Four bosons on a ring with a sideways force

Four bosons (ħ = m = 1) move in the continuum on a ring of circumference 16, with −8 ≤ x ≤ 8, in the potential v(x) = −2 cos(πx/8). They have the Rydberg-dressed repulsion w(r) = 2/[1 + (r/2)⁶] along the chord r = (16/π)|sin(πΔx/16)|. E is the lowest level without flux. What does a flux Φ of half a quantum do?

Bounds, including those on w and one-particle levels, are rounded outwards (lower ones down, upper ones up). Gaps come from the printed numbers.

The lowest one-particle levels are:
Φ | orbital | free wavenumber | energy to first order in v | certified at least
0 | 1 | 0 | 0 + 0 | −1.728
0 | 2, 3 | ±(1/8)π | 0.077 + 0 ± 0 | −1.192, −0.678
0 | 4, 5 | ±(1/4)π | 0.308 + 0 ± 0 | −0.186, 0.281
0 | 6, 7 | ±(3/8)π | 0.694 + 0 ± 0 | 0.721, 1.128
½ | 1, 2 | ±(1/16)π | 0.019 + 0 ± 1.000 | −1.728, −1.192
Dropping w gives E ≥ −4 × 1.728 = −6.912, and w ≥ w(16/π) ≥ 0.007 for each of six pairs raises that to −6.870.

A preliminary trial state gives E ≤ −0.86. Bazley's inequality w ≥ P[P(w + c)⁻¹P]⁻¹P − c holds for any projection P and shift c > 0. If P keeps the orbital products with energy under the cutoff −0.86 + 6c, all others stay at or above −0.86, and a finite matrix gives the bound. Projected singly, the pairs in the orbitals (1,1,1,1), even or odd under exchange, would trade means for harmonic means:
pair | number | ⟨w⟩ | 1/⟨1/(w + 0.3)⟩ − 0.3
(1,1) even | 6 | 1.696 | 1.381
First order is about −6.912 + 6 × 1.696 ≈ 3.264. The cutoff 0.94 keeps 402 states and gives −0.981. The best trial state's main configurations in the first eight orbitals have these uncertified weights.
orbitals | energy | in that matrix's lowest state | in the best trial state
(1,1,3,5) | −2 × 1.728 − 0.678 + 0.281 = −3.853 | 0.1752 | 0.1748
(1,1,3,3) | −2 × 1.728 − 2 × 0.678 = −4.812 | 0.1281 | 0.1310
(1,1,4,4) | −2 × 1.728 − 2 × 0.186 = −3.828 | 0.1062 | 0.1060
(1,1,1,3) | −3 × 1.728 − 0.678 = −5.862 | 0.0802 | 0.0840
(1,1,2,4) | −2 × 1.728 − 1.192 − 0.186 = −4.834 | 0.0767 | 0.0787
(1,1,1,5) | −3 × 1.728 + 0.281 = −4.903 | 0.0680 | 0.0699
(1,1,4,6) | −2 × 1.728 − 0.186 + 0.721 = −2.921 | 0.0704 | 0.0694
all others | – | 0.2952 | 0.2862

Rayleigh–Ritz gives upper bounds, and gaps are relative to w's effect, 5.96.
c | cutoff | states | lower | upper | gap | time
0.3 | 0.94 | 402 | −0.981 | −0.951 | 0.50% | 0.12 s
0.7 | 3.34 | 1000 | −0.9605 | −0.9560 | 0.076% | 0.52 s
So −0.9605 ≤ E ≤ −0.9560. The trial state has ⟨Σw⟩ ≈ 3.18 and largest natural occupations 2.492, 0.790, 0.534, 0.145.

The same method encloses the other state.
state | bound without w | main orbitals and weight | lower | upper | minus E
lowest level at Φ = ½ | −6.912 | (1,1,3,5), 17% | −0.9603 | −0.9559 | [−0.0043, 0.0046]
These enclosures do not resolve the ground state's shift, though the diamagnetic inequality says that it cannot be negative.

Other repulsions give:
w | ground state at Φ = 0 | at Φ = ½ | shift
0.2/[1 + (r/2)⁶] | [−5.92534, −5.92512] | [−5.92533, −5.92512] | [−0.00021, 0.00022]
0.5/[1 + (r/2)⁶] | [−4.63314, −4.63274] | [−4.63315, −4.63274] | [−0.00041, 0.00040]
1/[1 + (r/2)⁶] | [−3.0326, −3.0299] | [−3.0326, −3.0298] | [−0.0027, 0.0028]
3/[1 + (r/2)⁶] | [0.265, 0.340] | [0.269, 0.343] | [−0.071, 0.078]